Pairing of 37 active electrons in levels of a periodic 3×3×3 tight-binding lattice: quasi-spin bounds

Above one frozen level, the model keeps three levels at ε = 0, 3, 6 (in model units), with room for 6, 12, 8 time-reversed pairs. Of the 37 electrons, one in level 2 stays unpaired (seniority 1), and its fixed energy 3 is left out. With p_j pairs in level j, and S₊ = Σ S_j₊ creating a pair in any state,
H = 6 p₂ + 12 p₃ − G S₊S₋, G = 0.25.
Bound the lowest energy E in this sector.

Bounds are rounded outwards (lower ones down, upper ones up), and the terms that go into them to the safe side. Gaps come from the printed numbers, unless stated otherwise.

Blocking leaves Ω = 6, 11, 8 places for 18 pairs. The levels are quasi-spins 3, 11/2, 4, with S_j₊S_j₋ = p_j(Ω_j − p_j + 1). The Fermi sea p = (6, 11, 1) gives E ≤ 78 − 0.25·(6·1 + 11·1 + 1·8) = 71.75. The total quasi-spin is ≤ 25/2, so its Casimir gives S₊S₋ ≤ 18·8 = 144 and E ≥ 78 − 0.25·144 = 42. The state φ that attains 144 fills each level to 18/25, and has energy (18/25)·162 − 36 ≤ 80.64.

Schur complement. The state φ draws 18 of 25 places without replacement, so its energy variance is (18·7/24)·[1548/25 − (162/25)²] ≤ 104.631. Orthogonal to φ the quasi-spin is ≤ 23/2, so S₊S₋ ≤ 17·7 and H ≥ 78 − 0.25·119 = 48.25. The lower root of (80.64 − E)(48.25 − E) = 104.631 gives E ≥ 45.29.

Pair vibrations (RPA). Close the lowest two levels, with 17 pairs and energy 66. Let b = S_j₋/√Ω_j above and S_j₊/√Ω_j below. Then b†b is at most the number of excitations and [b, b†] ≤ 1, so Bogoliubov's sum of squares for true bosons, if stable, still bounds H from below. Give the bosons the coupling 0.14, and bound the other 0.11 of G by the Casimir. The modes solve
6/z + 11/(z − 6) + 8/(12 − z) = 1/0.14.
At z = 9.799 the left side is at most 0.6124 + 2.8955 + 3.6348 < 1/0.14, so this chemical potential is stable, and the roots below that are ≤ 0.705 and 8.756. Their shifts from the closed levels give the zero-point energy, and the extra pair counts at the chemical potential, so E ≥ 66 + 9.799 − (0.705 − 0) − (8.756 − 6) − 0.11·144 ≥ 56.49.

Two-level pieces. Write H as a sum of two pieces, each with one step of the spectrum and a share of G, so that E is at least the sum of their minima. With q pairs above level k, a piece is tridiagonal in q, for two quasi-spins that Perron–Frobenius makes maximal.
k | piece | quasi-spins | q | lowest ≥
1 | 6 q − 0.02 S₊S₋ | 3, 19/2 | 12 to 18 | 69.923
2 | 6 q − 0.23 S₊S₋ | 17/2, 4 | 1 to 8 | −6.667
Piece 1 has diagonal (69.96, 75.98, 82.08, 88.26, 94.52, 100.86, 107.28) and off-diagonal −0.02·(√546, √840, 30, √768, √510, √216). Shifted by −69.923, its pivots are 0.0370, 0.154, 9.98, 18.3, 24.6, 30.9, 37 > 0.
Piece 2 has diagonal (0.25, 1.42, 3.51, 6.52, 10.45, 15.3, 21.07, 27.76) and off-diagonal −0.23·(√238, 24, 30, √1120, √1170, √1008, √616). Shifted by 6.667, its pivots are 6.92, 6.27, 5.31, 4.23, 3.11, 2.05, 1.69, 15 > 0.
Summing both, E ≥ 63.25.

Cauchy–Schwarz. Here the hole ordering S₊S₋ = S₋S₊ + 11 does better. With weights w = 0.132, 0.419, 0.449 of sum 1, S₋S₊ ≤ Σ S_j₋S_j₊/w_j, so H ≥ Σ f_j(p_j) − 2.75 with convex f_j:
f₁ = −(0.25/0.132)(p + 1)(6 − p), increments −7.58, −3.79, 0, 3.79, 7.58, 11.36
f₂ = 6 p − (0.25/0.419)(p + 1)(11 − p), increments 0.63, 1.82, 3.02, 4.21, …, 12.56
f₃ = 12 p − (0.25/0.449)(p + 1)(8 − p), increments 8.66, 9.77, 10.89, 12.00, 13.11, 14.23, 15.34, 16.45
The 18 smallest increments end at 11.36 (next: 11.37) and give p = (6, 9, 3), so E ≥ 0 + 42.066 + 24.864 − 2.75 ≥ 64.18.

The projected BCS state (S₁₊ + 0.51 S₂₊ + 0.15 S₃₊)¹⁸|blocked⟩/18! has a squared norm of about 6.90×10⁻⁷, the t¹⁸ coefficient of (1 + t)⁶ (1 + 0.2601 t)¹¹ (1 + 0.0225 t)⁸. It has ⟨p⟩ ≈ 5.78, 9.58, 2.64 and, from unrounded values, Σ 2ε_j⟨p_j⟩ ≤ 89.1427 and ⟨S₊S₋⟩ ≥ 93.5641, so E ≤ 89.1427 − 0.25·93.5641 ≤ 65.752. Barta's least and greatest local energies Hψ/ψ for a converged ψ > 0 (35 components, 10 ms) give 65.706 ≤ E ≤ 65.707, with ⟨p⟩ ≈ 5.78, 9.62, 2.60. That upper bound is a gain of 6.043 on the sea, of which this projected state misses 0.74%.

The column G = 0.25 gives the gap from each lower bound above to 65.707, as a share of that gain. The other two use their own gains, and retuned, unrounded bounds.
method | G = 0.0625 | G = 0.25 | G = 1 | time
Casimir | 4638% | 392% | 41% | <1 ms
Schur | 5321% | 338% | 18% | <1 ms
bosons | 21% | 153% | 24% | 50 ms
two-level pieces | 28% | 41% | 2.0% | 10 ms
Cauchy–Schwarz | 0.34% | 25% | 15% | 40 ms